Spin-polarized electrons in the n = 2 Landau level at ν = 1/4 with finite-thickness Coulomb repulsion: bounds in the thermodynamic limit

Spin-polarized electrons are restricted to the n = 2 Landau level of the infinite plane, at filling ν = 1/4. In units of the magnetic length ℓ and e²/ℓ, the potential's Fourier transform is 2πf(q)/q with f = (8 + 18 q + 12 q²)/[8(1 + 2 q)³], the level's form factor is F(q) exp(−q²/4) with F = 1 − q² + (1/8) q⁴, and a uniform background cancels the q = 0 term. Bound e, the least energy per particle of a translation-invariant state.

Bounds are rounded outwards (lower ones down, upper ones up). Gaps come from the printed numbers.

A full level has the exchange energy −X, with X = ½∫ f F² exp(−q²/2) dq ≈ 0.141190 (rounded up), and uniform Hartree–Fock has e₀ = −νX ≈ −0.03530. Fourier components b_G of the local filling add Σ b_G² U(G)/(2ν), where U is the direct minus the exchange potential. These periodic states (the crystals are triangular), averaged over translations, bound e from above. Each shows its first shells with |b_G| > 0.002, with U at the unrounded G, and r collects the other shells and the rounding.
Stripes of wave number 1, G ≈ 1.00, 2.00, 3.00: e₀ + 2·[2·0.225²·(−0.256) + 2·0.159²·(−0.230) + 2·0.075²·(−0.214) + r] ≤ −0.119, with r ≈ −0.002.
Electron crystal, G ≈ 1.35, 2.33, 2.69: e₀ + 2·[6·0.159²·(−0.243) + 6·0.064²·(−0.227) + 6·0.041²·(−0.221) + r] ≤ −0.12520, with r ≈ −0.000286.
Two-electron bubbles, G ≈ 0.95, 1.65, 1.90: e₀ + 2·[6·0.154²·(−0.254) + 6·0.041²·(−0.233) + 6·0.009²·(−0.231) + r] ≤ −0.12716, with r ≈ −0.007329.
Three-electron bubbles, G ≈ 0.78, 1.35, 1.56: e₀ + 2·[6·0.153²·(−0.223) + 6·0.037²·(−0.243) + 6·0.005²·(−0.236) + r] ≤ −0.118, with r ≈ −0.008.

The pair projector on relative angular momentum m has the Fourier transform 4π L_m(q²) exp(−q²/2), with Laguerre's L_m. A positive-definite interaction costs at least its Hartree energy less its self-energy, which for that projector is ν − (−1)^m per particle. Pairs with even m don't occur, so their energies can be changed freely, and the others can be lowered. So add any pair energies w_m with w_m ≤ 0 for odd m and P(q) = f F² + 2q Σ w_m L_m(q²) ≥ 0 for q ≥ 0. Then e ≥ −X − (3/4) Σ_even w_m + (5/4) Σ_odd w_m.
With w₀, …, w₆ = −0.0064, 0, −0.003, −0.0023, −0.0043, −0.0014, 0, Σ w_m L_m(x) = −0.0174 + 0.0371 x − 0.0497 x²/2! + 0.0335 x³/3! − 0.0113 x⁴/4! + 0.0014 x⁵/5!, at x = q². An exact root count shows P ≥ 0, with local minima of 0.00014 at q ≈ 1.09, 0.0020 at q ≈ 2.35 and 0.093 at q ≈ 3.61. So e ≥ −0.14119 + (−3/4)·(−0.0137) + (5/4)·(−0.0037) ≥ −0.13554.

The table gives the best such bound, with w_m to six places, as more m are used, so its rows are separate certificates that can beat the more coarsely rounded working above. It also describes the dual optimum (uncertified): the rings where P = 0, which carry all its structure factor, and its pairs per particle in each channel, which would be 1/2 without correlations.
m ≤ | e ≥ | gap | first rings, q | pairs, m = 1, 3, … | time
0 | −0.14119 | 15% | – | – | 50 ms
2 | −0.14119 | 15% | – | – | 0.1 s
4 | −0.14119 | 15% | – | – | 0.1 s
6 | −0.13536 | 8.9% | 1.09, 2.35, 3.69 | 0.41, 0, 0 | 0.4 s
8 | −0.13438 | 7.9% | 1.12, 2.23, 3.33 | 0.32, 0, 0, 0 | 0.4 s
12 | −0.13433 | 7.8% | 1.13, 2.23, 3.29 | 0.29, 0, 0, 0 | 0.4 s
20 | −0.13432 | 7.8% | 1.13, 2.23, 3.14 | 0.29, 0, 0, 0 | 0.5 s
32 | −0.13432 | 7.8% | 1.13, 2.22, 2.99 | 0.30, 0, 0, 0 | 1 s
So −0.13432 ≤ e ≤ −0.12716, with the lower bound from the row m ≤ 20, whose own certificate isn't printed. Gaps are shares of e₀ − (−0.12716) = 0.09186, and include the trial state's error.

Other fillings, with m ≤ 20:
ν | e ≥ | e ≤ | best state tried
1/6 | −0.13189 | −0.12589 | electron crystal
1/3 | −0.13624 | −0.12906 | two-electron bubbles
2/5 | −0.13746 | −0.12973 | three-electron bubbles
1/2 | −0.13831 | −0.13090 | three-electron bubbles